Anticommutation bounds for the Kitaev–Ising model on a 15-site fragment of the honeycomb lattice

With Pauli matrices X, Y, Z on 15 sites, H is the sum of
−ZᵢZⱼ − 4XᵢXⱼ on i–j = 1–3, 5–6, 7–10, 8–11, 13–15
−ZᵢZⱼ − 4YᵢYⱼ on i–j = 1–2, 3–5, 4–6, 8–9, 10–11, 12–14
−5ZᵢZⱼ on i–j = 2–4, 5–7, 6–8, 10–12, 11–13, 14–15
Bound its lowest eigenvalue E₀.

Bounds, including those on the stars' eigenvalues, are rounded outwards (lower ones down, upper ones up). Percentages come from the printed bounds.

The 28 terms alone give E₀ ≥ −11×1 − 11×4 − 6×5 = −85. If strings P anticommute in pairs, (Σ cP)² = Σ c². Split H into such groups, and add up their minima:
  −4X₁X₃ − 4Y₁Y₂ ≥ −√32
  −4X₅X₆ − 4Y₃Y₅ − 5Z₅Z₇ ≥ −√57
  −4X₇X₁₀ − 4Y₁₀Y₁₁ − 5Z₁₀Z₁₂ ≥ −√57
  −4X₈X₁₁ − 4Y₈Y₉ − 5Z₆Z₈ ≥ −√57
  −4X₁₃X₁₅ − 5Z₁₁Z₁₃ ≥ −√41
  −4Y₄Y₆ − 5Z₂Z₄ ≥ −√41
  −4Y₁₂Y₁₄ − 5Z₁₄Z₁₅ ≥ −√41
  the 11 terms left, one by one, ≥ −11
So E₀ ≥ −11×1 − √32 − 3×√57 − 3×√41 ≥ −58.516.

Halving some terms between two groups does better:
  −Z₁Z₃ − 2Y₁Y₂ ≥ −√5
  −2X₁X₃ − Z₁Z₂ ≥ −√5
  −2X₁X₃ − Z₃Z₅ ≥ −√5
  −Z₅Z₆ − 2Y₄Y₆ ≥ −√5
  −4X₅X₆ − 4Y₃Y₅ − 5Z₅Z₇ ≥ −√57
  −4X₇X₁₀ − 4Y₁₀Y₁₁ − 5Z₁₀Z₁₂ ≥ −√57
  −4X₈X₁₁ − 4Y₈Y₉ − 5Z₆Z₈ ≥ −√57
  −4X₁₃X₁₅ − 5Z₁₁Z₁₃ ≥ −√41
  −2Y₁Y₂ − 2.5Z₂Z₄ ≥ −√10.25
  −2Y₄Y₆ − 2.5Z₂Z₄ ≥ −√10.25
  −4Y₁₂Y₁₄ − 5Z₁₄Z₁₅ ≥ −√41
  the 7 terms left, one by one, ≥ −7
So E₀ ≥ −4×√5 − 3×√57 − 7×1 − 2×√41 − 2×√10.25 ≥ −57.804.

Or split H into stars, each with half of each of one site's bonds. Their lowest eigenvalues are at least −3.373 for {1,3}, −3.702 for {2,4,7,12,13,14,15}, −4.624 for {5,6,8,10,11} and −2.5 for {9}, so E₀ ≥ −58.28.

From above, take a stabilizer state with Z₁Z₃ = X₁X₃ = Z₅Z₆ = Z₇Z₁₀ = Z₈Z₁₁ = Z₁₃Z₁₅ = Z₄Z₆ = Z₈Z₉ = Z₁₀Z₁₁ = Z₁₂Z₁₄ = Z₂Z₄ = Z₅Z₇ = Z₁₀Z₁₂ = Z₁₁Z₁₃ = +1. Then Z₆Z₈ = Z₅Z₆·Z₇Z₁₀·Z₈Z₁₁·Z₁₀Z₁₁·Z₅Z₇ = +1 and Z₁₄Z₁₅ = Z₁₃Z₁₅·Z₁₀Z₁₁·Z₁₂Z₁₄·Z₁₀Z₁₂·Z₁₁Z₁₃ = +1. The other 12 terms average 0, as each anticommutes with one of these (X₅X₆ with Z₄Z₆, X₇X₁₀ with Z₁₀Z₁₁, X₈X₁₁ with Z₈Z₉, X₁₃X₁₅ with Z₁₁Z₁₃, Z₁Z₂ with X₁X₃, Y₁Y₂ with Z₁Z₃, Z₃Z₅ with X₁X₃, Y₃Y₅ with Z₁Z₃, …). So E₀ ≤ −6×5 − 4 − 9×1 = −43.

A Lanczos vector on 32,768 states certifies E₀ ≤ −51.88930. Relative to that upper bound, the groups are 11% off, the stars 12% and the stabilizer state 17%. A moment bound minimizes ⟨H⟩ requiring only ⟨O†O⟩ ≥ 0, for O in the span of 1 and:
  the 45 single Paulis (159 moments after symmetry): no gain over −85
  the 28 terms, knowing only which anticommute (Lovász): E₀ ≥ −56.514, 8.9% off
  the terms, with their true products (368 moments): E₀ ≥ −56.514, 8.9% off
  + all strings on a site or bond (1235 moments, 0.8 s): E₀ ≥ −53.569, 3.2% off
  + products of touching terms (2600 moments, 6 s): E₀ ≥ −52.343, 0.87% off

Uncertified means of each type of term:
term | Lovász | last relaxation | a ground state
ZZ on 1–3, 5–6, 7–10, … | 0.855 | 0.785 | 0.805
XX | 0.568 | 0.473 | 0.446
ZZ on 1–2, 3–5, 4–6, … | 0.818 | 0.790 | 0.808
YY | 0.584 | 0.498 | 0.477
ZZ on 2–4, 5–7, 6–8, … | 0.733 | 0.742 | 0.755